Superlattice of three kinds of layer, with ε₁, ε₂, ε₃, ε₄, ε₅ and ε₆

An infinite stack has layers of kinds A, B and C. A bracket is 1 if the layers that end at i match it, forwards or backwards, and 0 otherwise, where a dot matches any layer. The energy is the sum over i of w = ε₁[B] + ε₂[AB] + ε₃[AC] + ε₄[BC] + ε₅[ABC] + ε₆[B.B]. Bound the least energy per layer, E₀, over all sequences, for (ε₁, ε₂, ε₃, ε₄, ε₅, ε₆) = (−2, 1, 1, 1, −2, 2), (3, −2, 3, −3, −2, 1) and (1, −6, −4, 5, 1, 3).

A sequence is a walk v → v′ on 9 states, the last two symbols, and w(x) is the cost of appending x. For any function u, u(v′) − u(v) telescopes, so E₀ ≥ min [w + u(v′) − u(v)] over all steps. Any cycle's mean cost is an upper bound, and the best u reaches the minimum mean cycle.

For (−2, 1, 1, 1, −2, 2), no step is cheaper than appending B to AB, so E₀ ≥ −2. Howard's policy iteration chooses one step p from each state, at first the cheapest. It keeps the best cycle, reroutes the states that miss it, and solves u(v) = w − (cycle mean) + u(v′) along p. The next round takes the steps of least w + u(v′). The table gives each round's p, after rerouting, and its u.

v | w(A) | w(B) | w(C) | p₁ | u₁ | p₂ | u₂
AA | 0 | −1 | 1 | B | −3 | B | 0
AB | 1 | −2 | −1 | B | −2 | C | 1/3
AC | 1 | −1 | 0 | B | −3 | B | 0
BA | 0 | 1 | 1 | A | −3 | A | 2/3
BB | 1 | 0 | 1 | B | 0 | A | 7/3
BC | 1 | 1 | 0 | C | −3 | C | 2/3
CA | 0 | −1 | 1 | B | −3 | B | 0
CB | −1 | −2 | 1 | B | −2 | A | 1/3
CC | 1 | −1 | 0 | B | −3 | B | 0

Gaps are relative to the full range of the energy per layer, from the minimum to the maximum mean cycle, 5/3.
Round 1: repeating (B) gives E₀ ≤ 0. A worst step, AB → BC, gives E₀ ≥ −1 − 3 + 2 = −2, a gap of 120%.
Round 2: repeating (BCCBAA) gives E₀ ≤ −2/3. Take u = u₂. Then no excess Δ = w + u(v′) − u(v) + 2/3 is negative:

v | u | Δ(A) | Δ(B) | Δ(C)
AA | 0 | 2/3 | 0 | 5/3
AB | 1/3 | 2 | 2/3 | 0
AC | 0 | 5/3 | 0 | 2/3
BA | 2/3 | 0 | 4/3 | 1
BB | 7/3 | 0 | 2/3 | 0
BC | 2/3 | 1 | 4/3 | 0
CA | 0 | 2/3 | 0 | 5/3
CB | 1/3 | 0 | 2/3 | 2
CC | 0 | 5/3 | 0 | 2/3

Δ vanishes along CB → BA → AA → AB → BC → CC → CB, which repeats (AABCCB), so E₀ = (ε₁ + ε₂ + ε₄ + ε₅)/3 = −2/3. No other cycle ties. A cheapest fault, …(AABCCB) BCCB (AABCCB)…, pays 2/3 on CB → BB. Now vary ε₂ alone. As E₀ is concave, certificates at the crossings and limits (not shown) prove the whole table.

a ground state | E₀ | range
(AB) | ε₂ | ε₂ ≤ −2
(AABB) | (ε₂ − 2)/2 | −2 ≤ ε₂ ≤ 0
(AABCCB) | (ε₂ − 3)/3 | 0 ≤ ε₂ ≤ 3/2
(BBCC) | −1/2 | ε₂ ≥ 3/2

For (3, −2, 3, −3, −2, 1), no step is cheaper than appending C to AB, so E₀ ≥ −3 − 2 = −5.

v | w(A) | w(B) | w(C) | p₁ | u₁ | p₂ | u₂ | p₃ | u₃ | p₄ | u₄
AA | 0 | 1 | 3 | A | 0 | B | −2 | B | 12/5 | B | 5/2
AB | −2 | 3 | −5 | C | −9 | C | −4 | C | 0 | C | 0
AC | 3 | 0 | 0 | B | −4 | B | −1 | B | 11/5 | B | 5/2
BA | 0 | 2 | 3 | A | 0 | B | −1 | B | 17/5 | B | 7/2
BB | −2 | 4 | −3 | C | −7 | C | −2 | C | 2 | C | 2
BC | 3 | 1 | 0 | C | −4 | C | 0 | C | 18/5 | B | 7/2
CA | 0 | 1 | 3 | A | 0 | B | −2 | B | 12/5 | B | 5/2
CB | −4 | 3 | −3 | A | −4 | C | −2 | A | 4/5 | A | 1
CC | 3 | 0 | 0 | B | −4 | B | −1 | B | 11/5 | B | 5/2

Gaps are relative to the full range, 11/2.
Round 1: repeating (A) gives E₀ ≤ 0. A worst step, AA → AB, gives E₀ ≥ 1 − 9 = −8, a gap of 145%.
Round 2: repeating (CBC) gives E₀ ≤ −1. The worst step, CB → BA, gives E₀ ≥ −4 − 1 + 2 = −3, a gap of 36%.
Round 3: repeating (CCBAB) gives E₀ ≤ −7/5. The worst step, BC → CB, gives E₀ ≥ 1 + 4/5 − 18/5 = −9/5, a gap of 7.3%.
Round 4: repeating (CBAB) gives E₀ ≤ −3/2. Take u = u₄. Then no excess Δ = w + u(v′) − u(v) + 3/2 is negative:

v | u | Δ(A) | Δ(B) | Δ(C)
AA | 5/2 | 3/2 | 0 | 9/2
AB | 0 | 3 | 13/2 | 0
AC | 5/2 | 9/2 | 0 | 3/2
BA | 7/2 | 1/2 | 0 | 7/2
BB | 2 | 1 | 11/2 | 0
BC | 7/2 | 7/2 | 0 | 1/2
CA | 5/2 | 3/2 | 0 | 9/2
CB | 1 | 0 | 11/2 | 1
CC | 5/2 | 9/2 | 0 | 3/2

Δ vanishes along CB → BA → AB → BC → CB, which repeats (ABCB), so E₀ = (ε₁ + ε₂ + ε₄ + ε₅ + ε₆)/2 = −3/2. No other cycle ties. A cheapest fault, …(ABCB) AABCB (ABCB)…, pays 1/2 on BA → AA. Now vary ε₄ alone.

a ground state | E₀ | range
(BC) | 2 + ε₄ | ε₄ ≤ −4
(ABCB) | ε₄/2 | −4 ≤ ε₄ ≤ −2
(AABCCB) | (ε₄ − 1)/3 | −2 ≤ ε₄ ≤ 0
(AAB) | −1/3 | ε₄ ≥ 0

For (1, −6, −4, 5, 1, 3), no step is cheaper than appending A to AB, so E₀ ≥ −6.

v | w(A) | w(B) | w(C) | p₁ | u₁
AA | 0 | −5 | −4 | B | −1/4
AB | −6 | 1 | 6 | A | 0
AC | −4 | 6 | 0 | A | 1/2
BA | 0 | −2 | −4 | C | 5/4
BB | −6 | 4 | 5 | A | 0
BC | −4 | 9 | 0 | A | 1/2
CA | 0 | −5 | −4 | B | −1/4
CB | −5 | 1 | 5 | A | 1
CC | −4 | 6 | 0 | A | 1/2

Round 1: repeating (ACAB) gives E₀ ≤ −19/4. Take u = u₁. Then no excess Δ = w + u(v′) − u(v) + 19/4 is negative:

v | u | Δ(A) | Δ(B) | Δ(C)
AA | −1/4 | 19/4 | 0 | 3/2
AB | 0 | 0 | 23/4 | 45/4
AC | 1/2 | 0 | 45/4 | 19/4
BA | 5/4 | 13/4 | 3/2 | 0
BB | 0 | 0 | 35/4 | 41/4
BC | 1/2 | 0 | 57/4 | 19/4
CA | −1/4 | 19/4 | 0 | 3/2
CB | 1 | 0 | 19/4 | 37/4
CC | 1/2 | 0 | 45/4 | 19/4

Δ vanishes along AC → CA → AB → BA → AC, which repeats (ABAC), so E₀ = (ε₁ + 2ε₂ + 2ε₃)/4 = −19/4. No other cycle ties. A cheapest fault, …(ABAC) AC (ABAC)…, pays 3/2 on CA → AC. Now vary ε₅ alone.

a ground state | E₀ | range
(ABCB) | (3 + ε₅)/2 | ε₅ ≤ −17
(ABC) | (ε₅ − 4)/3 | −17 ≤ ε₅ ≤ −41/4
(ABAC) | −19/4 | ε₅ ≥ −41/4